A lower bound from overlapping impurity models for an acyclic C₁₁H₁₃ anion in the Hubbard model

The neutral parent is C₁₁H₁₃, with the SMILES [CH2]C(=C)C(=CC=C)C(=C)C=C. Its 11 carbons, numbered in that order, have one π orbital each, and the 10 bonds are 1–2–3, 4–5–6–7, 8–9, 10–11, 2–4, 4–8 and 8–10. The Hamiltonian is H = −t Σ hᵢⱼ + U Σ nᵢ↑nᵢ↓, where hᵢⱼ = Σσ (c†ᵢσ cⱼσ + h.c.) hops along a bond. Here t = 1 and U = 1.5, so energies are in units of t.

We bound E₀, the lowest energy of this finite lattice model with 12 π electrons, by writing H as small impurity models plus free electrons.

Bounds are rounded outwards (lower ones down, upper ones up). Gaps and their percentages come from the printed numbers.

The Hückel levels are ±2.212, ±1.546, ±1.414, ±0.751, ±0.389 and 0, so 12 free electrons close a shell below a gap of 0.389. The best determinant found, with Sᶻ = 1, gives −7.647 and a Lanczos vector of spin 0 over 213,444 determinants gives E₀ ≤ −8.108. The difference, 0.461, serves as the correlation energy.

Let P be the spin-summed density matrix of free electrons at a temperature τ. For τ = 0.3, the best of seven tried for single atoms, the chemical potential is 0.20 and the occupations, each rounded from its full value, are over 1.99, 1.99 (×2), 1.92, 1.75, 1.32, 0.69, 0.27, 0.03, 0.02 and under 0.01. In P, atom i is tied to just one other orbital, its bath fᵢ ∝ Σ Pᵢⱼcⱼ over j ≠ i. Since 1.5n↑n↓ = 0.75(n − 1)² + 0.75(n − 1), we take from H, for each atom, the two-orbital piece 0.75(nᵢ − 1)² − vΣσ(c†ᵢσfᵢσ + h.c.) + a(nᵢ − 1) + b(Σσ f†ᵢσfᵢσ − 1), with fᵢ normalized. What remains has no interaction, and the lowest energies of all the parts add up to a lower bound, although the fᵢ overlap. A piece's lowest energy is taken over all electron numbers. Below, fᵢ is row i of 100P, rounded and without its smallest entries, for the first of the equivalent atoms; v, a and b are tuned; and the slack is the piece's mean in the symmetry-averaged trial state less its bound.

atoms | fᵢ ∝ | v | a | b | energy ≥ | slack
1, 3 | 62c₂ − 13c₃ − 13c₅ − 8c₈ + 6c₇ − 4c₄ + 4c₁₁ + 3c₉ | 0.13 | −0.49 | −0.02 | −0.1117 | 0.080
2 | 62c₁ + 62c₃ + 41c₄ − 8c₉ − 7c₆ − 5c₁₀ | 0.91 | −0.83 | −0.56 | −1.4963 | 0.023
4 | 60c₅ + 45c₈ + 41c₂ − 18c₇ − 12c₁₁ − 6c₉ − 4c₁ − 4c₃ − 4c₆ | 0.34 | −0.3 | −0.13 | −0.4081 | 0.083
5 | 60c₄ + 56c₆ − 15c₉ − 13c₁ − 13c₃ − 9c₇ − 8c₁₀ − 3c₈ + 3c₁₁ | 0.3 | −0.4 | −0.21 | −0.3405 | 0.078
6 | 75c₇ + 56c₅ − 8c₈ − 7c₂ − 4c₄ + 4c₁₁ + 3c₉ | 0.52 | −0.36 | −0.28 | −0.7320 | 0.036
7 | 75c₆ − 18c₄ − 9c₅ + 7c₉ + 6c₁ + 6c₃ + 4c₁₀ + 3c₈ | 0.26 | −0.4 | −0.17 | −0.2777 | 0.060
8 | 68c₉ + 46c₁₀ + 45c₄ − 8c₁ − 8c₃ − 8c₆ − 5c₁₁ − 3c₅ + 3c₇ | 0.54 | −0.32 | −0.19 | −0.7720 | 0.053
9 | 68c₈ − 22c₁₁ − 15c₅ − 8c₂ + 7c₇ − 6c₄ − 5c₁₀ + 3c₁ + 3c₃ + 3c₆ | 0.19 | −0.4 | −0.1 | −0.1746 | 0.086
10 | 80c₁₁ + 46c₈ − 8c₅ − 5c₂ − 5c₉ + 4c₇ | 0.55 | −0.23 | −0.16 | −0.7883 | 0.028
11 | 80c₁₀ − 22c₉ − 12c₄ − 5c₈ + 4c₁ + 4c₃ + 4c₆ + 3c₅ | 0.33 | −0.4 | −0.24 | −0.3899 | 0.035

The 11 pieces add up to at least −5.6028. H's one-body matrix less theirs has eigenvalues e = −0.669, −0.057, 0.425, 0.536, 0.538, 0.542, 0.543, 0.588, 1.150, 1.232 and 1.872, and the remainder is Σ e(n − 1) over those orbitals, plus (U/2)(12 − 11) = 0.75. With 12 electrons Σ e(n − 1) is at least −4.070, so E₀ ≥ 0.75 − 4.07 − 5.6028 = −8.9228. The 11 pieces' slacks add up to 0.642, which is 79% of the 0.8148 between this and the upper bound. The pieces take so much hopping that the gap at the Fermi level shrinks from 0.389 to almost nothing in the remainder.

With P unrounded, τ sets how far the baths reach. A piece can also be a bond with its baths (orthogonalized to it and each other), any one-body terms and tuned shares of U. Each bound is found and verified in about 0.2 s for atoms and 0.7 s for bonds, and gaps are shares of the correlation energy.

τ | neighbours' share of Σ Pᵢⱼ², i ≠ j | E₀ ≥ from 11 atoms | gap | E₀ ≥ from 10 bonds | gap
0.1 | 86% | −8.956 | 184% | −8.328 | 48%
0.2 | 91% | −8.926 | 177% | −8.349 | 52%
0.3 | 94% | −8.919 | 176% | −8.360 | 55%
0.5 | 97% | −8.977 | 189% | −8.381 | 59%
0.7 | 98% | −9.062 | 207% | −8.396 | 62%
1 | 99% | −9.149 | 226% | −8.417 | 67%
2 | 99.9% | −9.235 | 244% | −8.463 | 77%

At τ = 0.1, the 12 connected triples with their baths (up to six orbitals, 29 s) give E₀ ≥ −8.179, a gap of 15%. Without baths, the bounds and gaps are −11.127 (655%) for atoms, −9.816 (370%) for bonds, −8.999 (193%) for triples and −8.469 (78%) for connected sets of four. At best, −8.179 ≤ E₀ ≤ −8.108. At other U, the best of those temperatures give:

U | best determinant | E₀ ≤ | τ | E₀ ≥ from atoms | gap | τ | E₀ ≥ from bonds | gap
0.5 | −10.941 | −11.000 | 0.1 | −11.131 | 222% | 0.1 | −11.026 | 44%
1 | −9.262 | −9.495 | 0.1 | −9.927 | 185% | 0.1 | −9.587 | 39%
2 | −6.183 | −6.833 | 0.5 | −7.965 | 174% | 0.1 | −7.226 | 60%
4 | −1.497 | −2.793 | 1 | −4.569 | 137% | 1 | −3.450 | 51%
8 | 4.494 | 3.135 | 2 | 0.755 | 175% | 2 | 2.152 | 72%